Classical Heisenberg spins on the checkerboard lattice, with J₁, J₂, J₂′, J₃ and J₅′

The infinite checkerboard lattice consists of the integer points (x, y) with x + y odd, with metric R² = x² + y². Only symmetries that also keep the grid of points with x and y both even count. Each site has a classical unit vector S in three dimensions, and H = Σ J Sᵢ·Sⱼ, counting each pair once, with couplings labelled by symmetry class.

class | R² | example | pairs per site
1 | 2 | (1,0) to (0,1) | 2
2 | 4 | (−1,0) to (1,0) | 1
2′ | 4 | (0,1) to (2,1) | 1
3 | 8 | (−1,0) to (1,2) | 2
5′ | 16 | (0,1) to (4,1) | 1

Bound the ground-state energy per site, E₀, for (J₁, J₂, J₂′, J₃, J₅′) = (12, 9, 11, 8, 13), (6, 1, 1, 1, 1), (−3, 1, −1, −2, 2) and (2, −1, −1, 1, 1).

Decimal bounds are rounded outwards (lower ones down, upper ones up). The field that saturates the spins is rounded up, and gaps come from the printed bounds.

The Luttinger–Tisza method relaxes |S| = 1 on every site to ⟨|S|²⟩ = 1 on average. The energy is then a quadratic form in Fourier modes, so E₀ ≥ min λ(k), where λ is the lowest eigenvalue of Λ = ½ Σ J e^(ik·r), summed over the separations r from one sublattice to another. Here k·r = ux + vy, and the sublattices are those of (0,1) and (1,0). The nonzero upper entries are
Λ₁₁ = J₂ cos 2v + J₂′ cos 2u + 2J₃ cos 2u cos 2v + J₅′ cos 4u
Λ₁₂ = 2J₁ cos u cos v
Λ₂₂ = J₂ cos 2u + J₂′ cos 2v + 2J₃ cos 2u cos 2v + J₅′ cos 4v

Symmetric points of the zone, with some exact eigenvalues, are:
k₁ = (0°, 0°): J₂ + J₂′ + 2J₃ + J₅′ − 2J₁, 2J₁ + J₂ + J₂′ + 2J₃ + J₅′
k₂ = (90°, 0°): J₂ − J₂′ − 2J₃ + J₅′, J₂′ + J₅′ − J₂ − 2J₃
k₃ = (90°, 90°): 2J₃ + J₅′ − J₂ − J₂′ (×2)

For (12, 9, 11, 8, 13), in terms of each class's mean C = ⟨Sᵢ·Sⱼ⟩, the energy per site is E = 24C₁ + 9C₂ + 11C₂′ + 16C₃ + 13C₅′ ≥ −73. A squared sum of the spins a, b, c, … of a cluster is never negative, and averaging it over the cluster's symmetry images constrains these means. Brackets give the classes of its pairs. Elaborate squares can do better than simple ones, but are listed only where they match the best bound from λ.
On the centred square a (0,−1), b (2,−1), c (1,0), d (0,1), e (2,1) [ac, bc, cd, ce in class 1; ad, be in 2; ab, de in 2′; ae, bd in 3], ⟨|a + b + 2c + d + e|²⟩ = 8 + 16C₁ + 4C₂ + 4C₂′ + 4C₃, so L₁ = 2 + 4C₁ + C₂ + C₂′ + C₃ ≥ 0.
On the sites of L₁, L₂ = ⟨|a + b + c + d + e|²⟩ = 5 + 8C₁ + 4C₂ + 4C₂′ + 4C₃ ≥ 0.
On the square a (1,0), b (0,1), c (2,1), d (1,2) [ab, ac, bd, cd in 1; ad, bc in 2′], ⟨|a + b + c + d|²⟩ = 4 + 8C₁ + 4C₂′, so L₃ = 1 + 2C₁ + C₂′ ≥ 0.
On (0,−1), (−2,1), (2,1) [ab, ac in 3; bc in 5′], L₄ = ⟨|a + b + c|²⟩ = 3 + 4C₃ + 2C₅′ ≥ 0. So E + 115/4 = L₁ + 2L₂ + 2L₃ + (7/4)L₄ + (19/2)(1 + C₅′) ≥ 0.
In floating point, λ = 25, −5, 9 at the symmetric points. The least found is −25.3810, at k = (47.7°, 47.7°). A grid of N steps along each reciprocal period misses at most B(2π/N)²/8, where B sums bounds on Λ's second derivatives in those phases. With B = 170, the grids N = 8, 64, 8192 (refined only where needed, in interval arithmetic) have the least λ = −25, −25.3806, −25.3809, and so prove E₀ ≥ −38.2, −25.59, −25.3810, in 0.1 s.
Coplanar spins at azimuth k·r + φ on the site at r (one φ for each sublattice), with k = (47.7°, 47.7°), φ = (0°, 180°), all at polar angle 90° (as whenever none is given), have C = (−0.452946, −0.094108, −0.094108, 0.008856, −0.982287) and E ≤ −25.3808. So −25.3810 ≤ E₀ ≤ −25.3808. Relative to the size of the upper bound, the gaps were 188% (bonds), 13% (squares) and 0.00079% (Luttinger–Tisza, at the level of rounding). The lower bound used only ⟨|S|²⟩ = 1, so it holds for every mode. The uniform mode has eigenvalue 73, so at magnetization M, E ≥ −25.3810 + 98.381M², and a field h ≥ 196.77, which adds −hM, saturates the spins.

For (6, 1, 1, 1, 1), E = 12C₁ + C₂ + C₂′ + 2C₃ + C₅′ ≥ −17.
On (−2,1), (0,1), (2,1) [ab, bc in 2′; ac in 5′], L₅ = ⟨|a − b + c|²⟩ = 3 − 4C₂′ + 2C₅′ ≥ 0.
On the sites of L₁, L₆ = ⟨|a + b + 3c + d + e|²⟩ = 13 + 24C₁ + 4C₂ + 4C₂′ + 4C₃ ≥ 0.
On the centred square a (1,−2), b (−1,0), c (1,0), d (3,0), e (1,2) [bc, cd in 2; ac, ce in 2′; ab, ad, be, de in 3; bd in a further class 5, with R² = 16; ae in 5′], ⟨|2a + b − 3c + d + 2e|²⟩ = 19 − 12C₂ − 24C₂′ + 16C₃ + 8C₅′ + 2C₅ ≥ 0. On a (0,−1), b (2,−1), c (−1,0), d (3,0), e (0,1), f (2,1) [ac, bd, ce, df in 1; ae, bf in 2; ab, ef in 2′; af, be in 3; ad, bc, cf, de in a further class 4, with R² = 10; cd in 5], ⟨|b + d + f − a − c − e|²⟩ = 6 + 8C₁ + 4C₂ − 4C₂′ − 4C₃ − 8C₄ − 2C₅, so 3 + 4C₁ + 2C₂ − 2C₂′ − 2C₃ − 4C₄ − C₅ ≥ 0. On a (1,−2), b (1,0), c (−2,1), d (0,1), e (2,1), f (1,2) [bd, be, df, ef in 1; ab, bf, cd, de in 2′; ad, ae, bc, cf in 4; af, ce in 5′; ac in a further class 6, with R² = 18], ⟨|b + c + e − a − d − f|²⟩ = 6 − 8C₂′ + 4C₅′ − 2C₆, so 3 − 4C₂′ + 2C₅′ − C₆ ≥ 0. On a (1,−2), b (0,−1), c (−1,0), d (−2,1), e (2,1), f (1,2) [ab, bc, cd, ef in 1; ac, bd, be, cf in 3; ae, bf, ce, df in 4; af, de in 5′; ad in 6], ⟨|a + b + c + d + e + f|²⟩ = 6 + 8C₁ + 8C₃ + 4C₅′ + 8C₄ + 2C₆, so 3 + 4C₁ + 4C₃ + 2C₅′ + 4C₄ + C₆ ≥ 0. Adding these four with weights 1, 2, 2 and 2 cancels C₄, C₅ and C₆ and leaves L₇ = 37 + 16C₁ − 8C₂ − 36C₂′ + 20C₃ + 16C₅′ ≥ 0. So E + 8 = (13/7)L₃ + (3/14)L₅ + (9/28)L₆ + (1/28)L₇ ≥ 0.
Here λ = −7, −1, 1 at the symmetric points. The least found is −8, at k = (30°, 30°).
Coplanar spins with k = (30°, 30°), φ = (0°, 180°) have C = (−3/4, 1/2, 1/2, 1/4, −1/2) and E = −8. So E₀ = −8. The gaps were 113% (bonds) and 0 (squares).

For (−3, 1, −1, −2, 2), E = −6C₁ + C₂ − C₂′ − 4C₃ + 2C₅′ ≥ −14.
On (−1,0), (1,0), (0,1) [ac, bc in 1; ab in 2], ⟨|2c − a − b|²⟩ = 6 − 8C₁ + 2C₂, so L₈ = 3 − 4C₁ + C₂ ≥ 0.
On a (1,0), b (−2,1), c (2,1), d (0,3) [ac in 1; bd, cd in 3; ab, ad in 4; bc in 5′], ⟨|b + c − a − d|²⟩ = 4 − 2C₁ − 4C₃ + 2C₅′, so L₉ = 2 − C₁ − 2C₃ + C₅′ ≥ 0. So E + 8 = L₈ + 2L₉ + (1 − C₂′) ≥ 0.
Here λ = −8, 4, −2 at the symmetric points. The least found is −8, at k₁.
Collinear spins with k = (0°, 0°), φ = (0°, 0°) have C = (1, 1, 1, 1, 1) and E = −8. So E₀ = −8. The gaps were 75% (bonds) and 0 (squares).

For (2, −1, −1, 1, 1), E = 4C₁ − C₂ − C₂′ + 2C₃ + C₅′ ≥ −9.
On the square a (−1,0), b (1,0), c (−1,2), d (1,2) [ab, cd in 2; ac, bd in 2′; ad, bc in 3], ⟨|b + c − a − d|²⟩ = 4 − 4C₂ − 4C₂′ + 4C₃, so L₁₀ = 1 − C₂ − C₂′ + C₃ ≥ 0.
On a (0,−1), b (−2,1), c (0,1), d (2,1) [ac in 2; bc, cd in 2′; ab, ad in 3; bd in 5′], ⟨|a + b − c + d|²⟩ = 4 − 2C₂ − 4C₂′ + 4C₃ + 2C₅′, so L₁₁ = 2 − C₂ − 2C₂′ + 2C₃ + C₅′ ≥ 0. So E + 223/52 = (19/13)L₃ + (1/52)L₆ + (1/26)L₇ + (5/13)L₁₀ + (5/13)L₁₁ ≥ 0.
Here λ = −3, −1, 5 at the symmetric points. The least found is −4.0174, at k = (42°, 0°). With B = 16, the grids N = 8, 64, 8192 have the least λ = −4, −4.0173, −4.01736, and so prove E₀ ≥ −5.3, −4.037, −4.0174. The eigenvector there would need |S|² = (1.32, 0.68) on the sublattices.
Coplanar spins with k = (30°, 30°), φ = (0°, 180°) have C = (−3/4, 1/2, 1/2, 1/4, −1/2) and E = −4. So −4.0174 ≤ E₀ ≤ −4. The gaps were 125% (bonds), 7.2% (squares) and 0.44% (Luttinger–Tisza).